From DQG towards DQG+T1+T2, one inequality at a time: HNF⁺, (4e, 4o)

The model geometry is Cs, with these bond lengths in Å: N–F 1.22; N–H 1.07. Angle: H–N–F 106°. H is the Coulomb Hamiltonian of 4 electrons in the 4 natural orbitals of a ¹A′ CASSCF/def2-SVP solution, with 6 inner orbitals (6 a′) kept full. This finite model is defined by its integrals in double precision, and its lower bounds say nothing about the continuum.

Orbitals (Cs labels; main atomic weights):
1 (a′): σ(N–H); N 2p 60%, H 1s 30%
2 (a″): π(N–F); F 2p 78%, N 2p 21%
3 (a″): π*(N–F); N 2p 71%, F 2p 19%, non-valence 10%
4 (a′): σ*(N–H); H 1s 60%, N 2p 20%, non-valence 10%

The determinant Φ with occupations |2200⟩ lies at −153.7931 hartree. E is H's lowest singlet eigenvalue, in millihartree (mEh) from there, and −E will be called the correlation energy. Starting from the DQG lower bound, how much does each short violated inequality of type T1 or T2 buy?

Energy bounds are rounded outwards (lower ones down, upper ones up). The gaps and percentages that follow come from the printed numbers, and are rounded up where marked ≤.

⟨H⟩ is linear in the one- and two-electron density matrices (the moments), so its minimum under conditions that every state obeys is a lower bound, here certified in interval arithmetic. The minimizing moments are called the optimum. With annihilators a, occupations n = a†a and their total N, ⟨B†B⟩ ≥ 0 for any linear combination B of monomials aa (D), a†a† (Q) or a†a (G). For aaa (T1) or a†aa (T2), the three-electron terms cancel in ⟨B†B + BB†⟩ ≥ 0. The moments are spin-invariant, and obey the sum rules ⟨X(N − 4)⟩ = ⟨XS_z⟩ = 0 for X = 1 or a†a.

Full CI (12 ¹A′ functions) gives a state Ψ with the leading weights |2200⟩ 0.963, |2020⟩ 0.025, |0202⟩ 0.010, |1111⟩ 0.0011, |0022⟩ 0.00028, |0220⟩ 0.00027 and occupations 1.978, 1.948, 0.053, 0.022. Ψ proves E ≤ −56.3244 and is numerically exact, so a lower bound's gap to that is its own slack. DQG gives E ≥ −57.943, a gap of 2.9% of the correlation energy, and DQG+T1+T2 gives E ≥ −56.3246 (≤ 0.00036%, in 0.2 s). Each step below finds a few monomials that expose a violation in the last optimum, imposes the condition on all their combinations (a small block of its matrix), and minimizes again. Progress is given as a share of the way from DQG to DQG+T1+T2. Moments are uncertified, and those of the DQG optimum include the occupations 1.976, 1.946, 0.054, 0.023.

Step 1. The optimum violates T2 on orbitals 1 [σ(N–H)], 2 [π(N–F)], 3 [π*(N–F)] and 4 [σ*(N–H)]. Take B₁ = a†₁↓a₂↓a₂↑ and B₂ = a†₄↓a₃↓a₂↑ (braces are anticommutators).
rounded mean of | Ψ | DQG
{B₁†, B₁} = (1−n₁↓)n₂↑n₂↓ + n₁↓(1−n₂↑)(1−n₂↓) = n₁↓ − n₁↓n₂↑ − n₁↓n₂↓ + n₂↑n₂↓ | 0.0356 | 0.0335
{B₂†, B₂} = n₂↑n₃↓(1−n₄↓) + (1−n₂↑)(1−n₃↓)n₄↓ | 0.0010 | 0.0002
{B₁†, B₂} = [n₂↑ + (1−n₂↑)]a†₂↓a†₄↓a₃↓a₁↓ = a†₂↓a†₄↓a₃↓a₁↓ | 0.0049 | 0.0072
In the last column the cross term's size exceeds the Cauchy–Schwarz limit √(0.0335×0.0002) = 0.0026. For B = B₁ − 4B₂, ⟨B†B + BB†⟩ = 0.0335 + 16×0.0002 − 8×0.0072 = −0.0209, against 0.0124 in Ψ. Then E ≥ −57.506, up by 0.437, and 27% of the way.

Step 2. The optimum violates T2 on orbitals 1 [σ(N–H)], 2 [π(N–F)], 3 [π*(N–F)] and 4 [σ*(N–H)]. Take B₁ = a†₂↓a₃↓a₁↑ and B₂ = a†₂↓a₄↓a₂↑.
rounded mean of | Ψ | after step 1
{B₁†, B₁} = n₁↑(1−n₂↓)n₃↓ + (1−n₁↑)n₂↓(1−n₃↓) = n₂↓ − n₁↑n₂↓ + n₁↑n₃↓ − n₂↓n₃↓ | 0.0355 | 0.0334
{B₂†, B₂} = n₂↑(1−n₂↓)n₄↓ + (1−n₂↑)n₂↓(1−n₄↓) | 0.0004 | 0.0002
{B₁†, B₂} = [(1−n₂↓) + n₂↓]a†₁↑a†₃↓a₄↓a₂↑ = a†₁↑a†₃↓a₄↓a₂↑ | 0.0025 | 0.0054
In the last column the cross term's size exceeds the Cauchy–Schwarz limit √(0.0334×0.0002) = 0.0026. For B = B₁ − 5B₂, ⟨B†B + BB†⟩ = 0.0334 + 25×0.0002 − 10×0.0054 = −0.0156, against 0.0205 in Ψ. Then E ≥ −57.374, up by 0.132, and 35% of the way.

Step 3. The optimum violates T1 on orbitals 1 [σ(N–H)], 2 [π(N–F)] and 3 [π*(N–F)]. Take B₁ = a₂↑a₁↓a₁↑ and B₂ = a₃↓a₃↑a₂↑.
rounded mean of | Ψ | after step 2
{B₁†, B₁} = n₁↑n₁↓n₂↑ + (1−n₁↑)(1−n₁↓)(1−n₂↑) = 1 − n₁↑ − n₁↓ − n₂↑ + n₁↑n₁↓ + n₁↑n₂↑ + n₁↓n₂↑ | 0.9632 | 0.9647
{B₂†, B₂} = n₂↑n₃↑n₃↓ + (1−n₂↑)(1−n₃↑)(1−n₃↓) | 0.0003 | 0.0005
{B₁†, B₂} = [n₂↑ + (1−n₂↑)]a†₁↑a†₁↓a₃↓a₃↑ = a†₁↑a†₁↓a₃↓a₃↑ | −0.0161 | −0.0314
In the last column the cross term's size exceeds the Cauchy–Schwarz limit √(0.9647×0.0005) = 0.0220. For B = B₁ + 22B₂, ⟨B†B + BB†⟩ = 0.9647 + 484×0.0005 − 44×0.0314 = −0.1749, against 0.4000 in Ψ. Then E ≥ −57.166, up by 0.208, and 48% of the way.

Step 4. The optimum violates T2 on orbitals 1 [σ(N–H)], 2 [π(N–F)], 3 [π*(N–F)] and 4 [σ*(N–H)]. Take B₁ = a†₃↓a₄↑a₂↓ and B₂ = a†₃↓a₃↑a₁↓.
rounded mean of | Ψ | after step 3
{B₁†, B₁} = n₂↓(1−n₃↓)n₄↑ + (1−n₂↓)n₃↓(1−n₄↑) = n₃↓ − n₂↓n₃↓ + n₂↓n₄↑ − n₃↓n₄↑ | 0.0355 | 0.0348
{B₂†, B₂} = n₁↓n₃↑(1−n₃↓) + (1−n₁↓)(1−n₃↑)n₃↓ | 0.0004 | −0.0002
{B₁†, B₂} = [(1−n₃↓) + n₃↓]a†₂↓a†₄↑a₃↑a₁↓ = a†₂↓a†₄↑a₃↑a₁↓ | 0.0025 | 0.0041
The last column's −0.0002 for B₂ is already impossible, and the cross term makes it worse. For B = B₁ − 5B₂, ⟨B†B + BB†⟩ = 0.0348 − 25×0.0002 − 10×0.0041 = −0.0112, against 0.0205 in Ψ. Then E ≥ −57.011, up by 0.155, and 58% of the way.

Step 5. The optimum violates T1 on orbitals 1 [σ(N–H)], 2 [π(N–F)], 3 [π*(N–F)] and 4 [σ*(N–H)]. Take B₁ = a₃↓a₃↑a₁↑ and B₂ = a₄↑a₃↓a₂↑.
rounded mean of | Ψ | after step 4
{B₁†, B₁} = n₁↑n₃↑n₃↓ + (1−n₁↑)(1−n₃↑)(1−n₃↓) = 1 − n₁↑ − n₃↑ − n₃↓ + n₁↑n₃↑ + n₁↑n₃↓ + n₃↑n₃↓ | 0.0354 | 0.0342
{B₂†, B₂} = n₂↑n₃↓n₄↑ + (1−n₂↑)(1−n₃↓)(1−n₄↑) | 0.0007 | 0.0005
{B₁†, B₂} = −[n₃↓ + (1−n₃↓)]a†₁↑a†₃↑a₄↑a₂↑ = −a†₁↑a†₃↑a₄↑a₂↑ | −0.0049 | −0.0062
In the last column the cross term's size exceeds the Cauchy–Schwarz limit √(0.0342×0.0005) = 0.0041. For B = B₁ + 4B₂, ⟨B†B + BB†⟩ = 0.0342 + 16×0.0005 − 8×0.0062 = −0.0074, against 0.0074 in Ψ. Then E ≥ −56.819, up by 0.192, and 69% of the way.

Step 6. The optimum violates T1 on orbitals 2 [π(N–F)], 3 [π*(N–F)] and 4 [σ*(N–H)]. Take B₁ = a₄↓a₃↑a₂↑ and B₂ = a₄↑a₃↑a₂↓.
rounded mean of | Ψ | after step 5
{B₁†, B₁} = n₂↑n₃↑n₄↓ + (1−n₂↑)(1−n₃↑)(1−n₄↓) = 1 − n₂↑ − n₃↑ − n₄↓ + n₂↑n₃↑ + n₂↑n₄↓ + n₃↑n₄↓ | 0.00018 | 0.00014
{B₂†, B₂} = n₂↓n₃↑n₄↑ + (1−n₂↓)(1−n₃↑)(1−n₄↑) | 0.00018 | 0.00007
{B₁†, B₂} = [n₃↑ + (1−n₃↑)]a†₂↑a†₄↓a₄↑a₂↓ = a†₂↑a†₄↓a₄↑a₂↓ | 0.00018 | 0.00038
In the last column the cross term's size exceeds the Cauchy–Schwarz limit √(0.00014×0.00007) = 0.00010. For B = B₁ − B₂, ⟨B†B + BB†⟩ = 0.00014 + 0.00007 − 2×0.00038 = −0.00055, against 0.00000 in Ψ. Then E ≥ −56.785, up by 0.034, and 72% of the way.

Step 7. The optimum violates T1 on orbitals 1 [σ(N–H)], 2 [π(N–F)], 3 [π*(N–F)] and 4 [σ*(N–H)]. Take B₁ = a₄↓a₄↑a₂↑ and B₂ = a₄↑a₃↓a₁↑.
rounded mean of | Ψ | after step 6
{B₁†, B₁} = n₂↑n₄↑n₄↓ + (1−n₂↑)(1−n₄↑)(1−n₄↓) = 1 − n₂↑ − n₄↑ − n₄↓ + n₂↑n₄↑ + n₂↑n₄↓ + n₄↑n₄↓ | 0.03530 | 0.03561
{B₂†, B₂} = n₁↑n₃↓n₄↑ + (1−n₁↑)(1−n₃↓)(1−n₄↑) | 0.00018 | 0.00010
{B₁†, B₂} = −[n₄↑ + (1−n₄↑)]a†₂↑a†₄↓a₃↓a₁↑ = −a†₂↑a†₄↓a₃↓a₁↑ | −0.00247 | −0.00324
In the last column the cross term's size exceeds the Cauchy–Schwarz limit √(0.03561×0.00010) = 0.00189. For B = B₁ + 8B₂, ⟨B†B + BB†⟩ = 0.03561 + 64×0.00010 − 16×0.00324 = −0.00983, against 0.00730 in Ψ. Then E ≥ −56.674, up by 0.111, and 78% of the way.

Step 8. The optimum violates T1 on orbitals 1 [σ(N–H)], 2 [π(N–F)], 3 [π*(N–F)] and 4 [σ*(N–H)]. Take B₁ = a₄↓a₄↑a₂↑, B₂ = a₃↓a₃↑a₂↑ and B₃ = a₄↓a₂↑a₁↑.
rounded mean of | Ψ | after step 7
{B₁†, B₁} = n₂↑n₄↑n₄↓ + (1−n₂↑)(1−n₄↑)(1−n₄↓) = 1 − n₂↑ − n₄↑ − n₄↓ + n₂↑n₄↑ + n₂↑n₄↓ + n₄↑n₄↓ | 0.03530 | 0.03566
{B₂†, B₂} = n₂↑n₃↑n₃↓ + (1−n₂↑)(1−n₃↑)(1−n₃↓) | 0.00027 | 0.00035
{B₃†, B₃} = n₁↑n₂↑n₄↓ + (1−n₁↑)(1−n₂↑)(1−n₄↓) | 0.00024 | 0.00030
{B₁†, B₂} = [n₂↑ + (1−n₂↑)]a†₄↑a†₄↓a₃↓a₃↑ = a†₄↑a†₄↓a₃↓a₃↑ | 0.00175 | 0.00196
{B₁†, B₃} = −[n₂↑n₄↓ − (1−n₂↑)(1−n₄↓)]a†₄↑a₁↑ = (1 − n₂↑ − n₄↓)a†₄↑a₁↑ | 0.00108 | 0.00179
{B₂†, B₃} = −[n₂↑ + (1−n₂↑)]a†₃↑a†₃↓a₄↓a₁↑ = −a†₃↑a†₃↓a₄↓a₁↑ | −0.00002 | −0.00035
For B = B₁ − 6B₂ − 6B₃, the last column gives ⟨B†B + BB†⟩ = 0.03566 + 36×0.00035 + 36×0.00030 − 12×0.00196 − 12×0.00179 − 72×0.00035 = −0.01114, against 0.01826 in Ψ. Then E ≥ −56.662, up by 0.012, and 79% of the way.

Some later steps, taken in the same way:
step | type | the block's lowest eigenvalue | E ≥ | of the way | gap over −E
10 | T1 | −0.00017 | −56.644 | 80% | 0.57%
15 | T1 | −0.00012 | −56.550 | 86% | 0.40%
20 | T1 | −0.000065 | −56.478 | 91% | 0.27%
30 | T1 | −0.000010 | −56.444 | 93% | 0.21%
33 | T1 | −0.000004 | −56.441 | 93% | 0.21%

At step 10, withdrawing the block of step 1, 2, 3, 4, 5, 6, 7 or 8 would cost under 0.001, under 0.001, 0.402, under 0.001, 0.091, 0.042, 0.070 or 0.014 mEh. After step 33 the search finds nothing more to add. After step 33, the whole matrices still have an eigenvalue of −0.00005 in T1 and −0.00061 in T2.